LiHe₃⁸⁺ as a zigzag, lowest π state: a lower bound from the local energy of a combination of Slater functions

An electron moves around these fixed nuclei, with positions (x, y, z) in bohr:
  1: charge 3 at (2.82, 0.97, 0)
  2: charge 2 at (0.12, −1.48, 0)
  3: charge 2 at (−3.48, 0.32, 0)
  4: charge 2 at (−6.18, −2.13, 0)
E is the lowest level that is odd in z. In atomic units, without the constant repulsion between the nuclei, H = −∇²/2 + V, where V is the sum over the nuclei of −(charge)/(distance from the nucleus). The lowest such state is χ = z times a positive function, as it has no nodes beyond those that its symmetry forces. Since ∇²χ = 0, ∇²(χf) = χΔf, where Δf = ∇²f + 2∇χ·∇f/χ.
A variational calculation with many Gaussians gives E ≈ −2.221 (computed). The task is to prove a lower bound without a basis set.

Terms that are alike share a coefficient, and are written as sums:
  Σ is over all the nuclei
  Σ_A is over nucleus 1
  Σ_B is over nucleus 2
  Σ_K is over the pair (1, 2), 3.6 apart
  Σ_L is over the pair (3, 4), 3.6 apart
Inside a sum, a is the electron's distance from the first nucleus and b from the second. So |∇a| = 1 and Δa = 4/a, and c = ∇a·∇b is the cosine of the angle between the directions to the two nuclei. Also r² = x² + y² + z².

For a positive function P, which may have cusps but no kink across a surface, the local energy of φ = χP is
  W = Hφ/φ = V − ΔP/(2P).
For any state ψ of this symmetry, integration by parts gives ⟨ψ|H − W|ψ⟩ = ∫|∇ψ − ψ∇φ/φ|²/2 ≥ 0, so E ≥ inf W (Barta's inequality). If P is a linear combination of fixed functions, W ≥ a given bound is one linear constraint on the coefficients for each point, so the best bound comes from linear programs, and needs no integrals. Only a few constraints are active. Adding a multiple of f to P changes W at the rate ((V − W)f − Δf/2)/P. The sum of these rates, weighted by the active constraints' Lagrange multipliers, is the rate at which the best bound starts to change, so it gives the coefficient's sign. The exception is an f that outgrows P far away, as a negative coefficient would then make P negative. Limits are for ε → 0⁺. Where W diverges, the constraint is that its leading coefficient is not negative, and the rates are those of that coefficient. The rates use the printed coefficients. Multipliers and optimized values are only computed. The multipliers add up to 1, apart from those where W diverges, and negligible ones are left out. “Proved” means that P > 0 and W ≥ the bound were verified for all configurations by interval arithmetic on boxes, with 1/r as a coordinate far away, and with each pole bounded through its coefficient. Proved bounds are rounded down, and the gaps and their percentages come from the bounds and E as printed.

Far away, W tends to −k²/2 if P falls off as exp(−kr), so the bound can only approach E if k ≤ √(−2E) ≈ 2.11. Start with equal orbitals on all the nuclei, P = Σ(exp(−1.8a)). At a nucleus, W has a pole with coefficient 3.6/P minus the charge. For one nucleus of each kind:
  nucleus 1: P ≈ 1.001, coefficient 0.596
  nucleus 2: P ≈ 1.002, coefficient 1.593
  nucleus 3: P ≈ 1.002, coefficient 1.593
  nucleus 4: P ≈ 1.001, coefficient 1.596
No pole is negative, and E ≥ −3.07 is proved, which leaves a gap of 0.85 to the computed E. W is lowest at (1.3, 0.1, 0), 1.8 from nucleus 1, which is constraint (1).

Each new term comes from a scan of simple ones, with exponents and constants sized from the variational calculation. Every candidate in turn is added, with all the coefficients roughly optimized, and is set aside if that fails or makes them very large. One of the rest is picked by how close its bound comes to the computed E, with a penalty for a long formula. The other candidates shown are sampled afterwards, favouring those that gain, but leaving out any that beat it or nearly tie. Pairs of the candidates shown are tried too, though some may be skipped. A pair is kept only if it looks clearly better than those tried that include the term picked and have no tiny coefficient. These tries are reported only when they are adopted.

Round 1. About 130 candidates are tried for a term βf, including these:
  f = Σ_K((a + b)² exp(−0.9a − 0.9b)), Δf = Σ_K((8(a + b)/a − 3.6(a + b)²/a + 8(a + b)/b − 3.6(a + b)²/b + 4(1 + c) − 7.2(1 + c)(a + b) + 1.62(1 + c)(a + b)²) exp(−0.9a − 0.9b)). It outgrows P far away, so β ≥ 0.
  f = x exp(−3√(5 + r²)), Δf = (9r²x/(5 + r²) + 3r²x/((5 + r²)√(5 + r²)) − 21x/√(5 + r²)) exp(−3√(5 + r²)).
  f = Σ_L(b exp(−1.8a)), Δf = Σ_L((4/b − 7.2b/a + 3.24b − 3.6c) exp(−1.8a)). It outgrows P far away, so β ≥ 0.
  f = Σ_K(exp(−0.9a − 0.9b)), Δf = Σ_K((−3.6/a − 3.6/b + 1.62(1 + c)) exp(−0.9a − 0.9b)).
With all the coefficients optimized again:
  f | rate at (1) | best β | bound
  Σ_K((a + b)² exp(−0.9a − 0.9b)) | 3.0 | 0.21 | −2.86
  x exp(−3√(5 + r²)) | 0.019 | 1.3 | −3.04
  Σ_L(b exp(−1.8a)) | −0.020 | no gain (meaning under about 1% of what is left to gain)
  Σ_K(exp(−0.9a − 0.9b)) | 0.75 | 1.0 | −2.90
Keep Σ_K((a + b)² exp(−0.9a − 0.9b)), so that P = Σ(exp(−1.8a)) + β Σ_K((a + b)² exp(−0.9a − 0.9b)).
With β = 0.2, E ≥ −2.87 is proved, which leaves a gap of 0.65.
At the optimum, the active constraint is:
  (1) (1.72, 0.1, 0), 1.4 from nucleus 1: multiplier 1

Round 2. About 130 candidates are tried for a term γf, including these:
  f = Σ_A(a exp(−6a)), Δf = Σ_A((4/a − 36 + 36a) exp(−6a)).
  f = Σ_B(exp(−1.8a)/(5 + a)), Δf = Σ_B((−7.2/(a(5 + a)) + 3.24/(5 + a) − 4/(a(5 + a)²) + 3.6/(5 + a)² + 2/(5 + a)³) exp(−1.8a)).
  f = Σ_A(a exp(−3a)), Δf = Σ_A((4/a − 18 + 9a) exp(−3a)).
  f = x² exp(−1.8√(5 + r²))/(5 + r²), Δf = (2/(5 + r²) − 16.2x²/((5 + r²)√(5 + r²)) − 18x²/(5 + r²)² + 3.24r²x²/(5 + r²)² + 9r²x²/((5 + r²)²√(5 + r²)) + 8r²x²/(5 + r²)³) exp(−1.8√(5 + r²)).
With all the coefficients optimized again:
  f | rate at (1) | best γ | bound
  Σ_A(a exp(−6a)) | −0.011 | −1.0 | −2.85
  Σ_B(exp(−1.8a)/(5 + a)) | −0.012 | −3.7 | −2.81
  Σ_A(a exp(−3a)) | 0.011 | no gain
  x² exp(−1.8√(5 + r²))/(5 + r²) | 0.017 | 7.5 | −2.77
Keep x² exp(−1.8√(5 + r²))/(5 + r²), so that P = Σ(exp(−1.8a)) + β Σ_K((a + b)² exp(−0.9a − 0.9b)) + γx² exp(−1.8√(5 + r²))/(5 + r²).
With γ = 8 and β = 0.17, E ≥ −2.79 is proved, which leaves a gap of 0.57.
At the optimum, the active constraints are:
  (1) (−3.16, −2.27, 0), 2.6 from nucleus 3: multiplier 0.67
  (2) (1.97, 0.18, 0), 1.2 from nucleus 1: multiplier 0.24
  (3) (0, 0.5, 0), 2.0 from nucleus 2: multiplier 0.09

Round 3. So far k = 1.8. Try other values in P = Σ(exp(−ka)) + β Σ_K((a + b)² exp(−0.5ka − 0.5kb)) + γx² exp(−k√(5 + r²))/(5 + r²), optimizing the coefficients for each:
  k = 1.5: −3.09
  k = 1.6: −2.79
  k = 1.8: −2.77
  k = 1.9: −2.86
  k = 2.1: −3.08
So k stays at 1.8.
The search went further, but those steps are left out, as each gained little or was not proved.

In all, P = Σ(exp(−1.8a)) + 0.17 Σ_K((a + b)² exp(−0.9a − 0.9b)) + 8x² exp(−1.8√(5 + r²))/(5 + r²)
gives E ≥ −2.79. The gap is 26% of the binding energy, −E.